Sharing out the kinetic energy in H₇⁶⁺ as an evenly spaced chain

Nuclei 1–7, each of charge 1, are fixed on the z axis at 0, 0.5, 1, 1.5, 2, 2.5 and 3. An electron in ℝ³, at distances r₁, …, r₇ from them, has H = −½Δ − 1/r₁ − … − 1/r₇ in atomic units. How well do fragments of fewer than 7 nuclei bound its ground energy E from below?

Bounds are rounded outwards (lower ones down, upper ones up). Gaps, and the percentages of them closed, come from the printed bounds.

The point group D∞h makes the sites within {1,7}, {2,6} and {3,5} equivalent. The distances are
site | to 1 | to 2 | to 3 | to 4 | to 5 | to 6 | to 7
1 | 0 | 0.5 | 1 | 1.5 | 2 | 2.5 | 3
2 | 0.5 | 0 | 0.5 | 1 | 1.5 | 2 | 2.5
3 | 1 | 0.5 | 0 | 0.5 | 1 | 1.5 | 2
4 | 1.5 | 1 | 0.5 | 0 | 0.5 | 1 | 1.5

If H is an average of Hamiltonians with charges on fewer sites, E is at least the average of their ground energies, since H's ground state is a trial state for each of these fragments. If each fragment's weight is shared among its images under D∞h, it's enough to match the total charges 2 on {1,7}, 2 on {2,6}, 2 on {3,5} and 1 on {4}. Single atoms do best with charge 7 each and the weights 2/7, 2/7, 2/7 and 1/7, which gives E ≥ −24.5. For more sites, a search with linear programs picks weights, and charges in steps of 0.5. Beyond pairs it skips some sets of sites, favouring the most spread out. Pairs are certified in spheroidal coordinates, larger fragments by Birman–Schwinger.

With nearest-neighbour pairs:
−½Δ − 4/r₁ − 3/r₂ (sites 0.5 apart) ≥ −14.62, weight 1/2
−½Δ − 3/r₂ − 4/r₃ (sites 0.5 apart) ≥ −14.62, weight 1/6
−½Δ − 4/r₃ − 3/r₄ (sites 0.5 apart) ≥ −14.62, weight 1/3
The charges add up: (1/2)(4) = 2 on {1,7}; (1/2)(3) + (1/6)(3) = 2 on {2,6}; (1/6)(4) + (1/3)(4) = 2 on {3,5}; (1/3)(3) = 1 on {4}. So E ≥ −(1/2)(14.62) − (1/6)(14.62) − (1/3)(14.62) ≥ −14.62.

With all pairs:
−½Δ − 3.5/r₁ − 3.5/r₄ (sites 1.5 apart) ≥ −8.72, weight 2/7
−½Δ − 3.5/r₁ − 3.5/r₅ (sites 2 apart) ≥ −7.95, weight 2/7
−½Δ − 3.5/r₂ − 3.5/r₅ (sites 1.5 apart) ≥ −8.72, weight 2/7
−½Δ − 3.5/r₂ − 3.5/r₆ (sites 2 apart) ≥ −7.95, weight 1/7
The charges add up: (2/7)(3.5) + (2/7)(3.5) = 2 on {1,7}; (2/7)(3.5) + (1/7)(7) = 2 on {2,6}; (2/7)(3.5) + (2/7)(3.5) = 2 on {3,5}; (2/7)(3.5) = 1 on {4}. So E ≥ −(2/7)(8.72) − (2/7)(7.95) − (2/7)(8.72) − (1/7)(7.95) ≥ −8.39.

With triples:
−½Δ − 2.5/r₁ − 2/r₃ − 2.5/r₅ (sites 1, 2, 1 apart) ≥ −7.30, weight 55/149
−½Δ − 2/r₁ − 2/r₃ − 2.5/r₆ (sites 1, 2.5, 1.5 apart) ≥ −5.87, weight 24/149
−½Δ − 2.5/r₁ − 2.5/r₃ − 3/r₆ ≥ −7.91, weight 1/149
−½Δ − 2.5/r₁ − 2.5/r₄ − 2.5/r₇ (sites 1.5, 3, 1.5 apart) ≥ −6.59, weight 22/149
−½Δ − 2.5/r₂ − 2/r₄ − 2.5/r₆ (sites 1, 2, 1 apart) ≥ −7.30, weight 47/149
The charges add up: (55/149)(2.5) + (24/149)(2) + (1/149)(2.5) + (22/149)(5) = 2 on {1,7}; (24/149)(2.5) + (1/149)(3) + (47/149)(5) = 2 on {2,6}; (55/149)(4.5) + (24/149)(2) + (1/149)(2.5) = 2 on {3,5}; (22/149)(2.5) + (47/149)(2) = 1 on {4}. So E ≥ −(55/149)(7.30) − (24/149)(5.87) − (1/149)(7.91) − (22/149)(6.59) − (47/149)(7.30) ≥ −6.97.

With quadruples:
−½Δ − 1/r₁ − 1.5/r₂ − 2/r₄ − 2/r₆ (sites 0.5, 1.5, 2.5, 1, 2, 1 apart) ≥ −6.29, weight 1/2
−½Δ − 2/r₁ − 2/r₃ − 2/r₅ − 2/r₇ (sites 1, 2, 3, 1, 2, 1 apart) ≥ −7.33, weight 3/8
−½Δ − 1/r₂ − 2/r₃ − 2/r₅ − 1/r₆ (sites 0.5, 1.5, 2, 1, 1.5, 0.5 apart) ≥ −6.65, weight 1/8
The charges add up: (1/2)(1) + (3/8)(4) = 2 on {1,7}; (1/2)(3.5) + (1/8)(2) = 2 on {2,6}; (3/8)(4) + (1/8)(4) = 2 on {3,5}; (1/2)(2) = 1 on {4}. So E ≥ −(1/2)(6.29) − (3/8)(7.33) − (1/8)(6.65) ≥ −6.73.

All 7 nuclei together, with 20 Sturmian shells each, give −6.5829 ≤ E ≤ −6.5813 in 1.3 s. Gaps are measured from −6.5813.
fragments | site sets tried | lower | gap/(−E) | previous gap closed | added time
atoms | 4 | −24.5 | 272% | – | –
nearest-neighbour pairs | 3 | −14.62 | 122% | 55% | 0.3 s
all pairs | 12 | −8.39 | 27% | 78% | 0.5 s
triples | 11 | −6.97 | 5.9% | 79% | 4.8 s
quadruples | 9 | −6.73 | 2.3% | 62% | 12 s

By weight, the chosen pairs are 1.71 apart, against 1.33 over all 21 pairs. Searching again without one pair and its equivalents takes −8.39 to −8.65 for {1,4}, −8.52 for {1,5}, −8.52 for {2,5} and −8.45 for {2,6}. The pair bound lets each fragment choose its own state, with these uncertified moments:
state | ⟨−½Δ⟩ | ⟨1/r⟩ at 1,7 | ⟨1/r⟩ at 2,6 | ⟨1/r⟩ at 3,5 | ⟨1/r⟩ at 4
{1,4}, charges 3.5, 3.5 | 5.45 | 2.02 | – | – | 2.02
{1,5}, charges 3.5, 3.5 | 5.82 | 1.97 | – | 1.97 | –
{2,5}, charges 3.5, 3.5 | 5.45 | – | 2.02 | 2.02 | –
{2,6}, charges 3.5, 3.5 | 5.82 | – | 1.97 | – | –
all 7 | 2.2 | 0.754 | 1.13 | 1.60 | 1.82
On average they pay 5.61 of kinetic energy for 14.0 of attraction, where the real state pays 2.2 for 8.8.

The nuclei repel by at least 22.29, so the −14.62 from nearest-neighbour pairs, unlike the atoms' bound, puts this geometry above −0.5, the energy of hydrogen and 6 distant bare nuclei.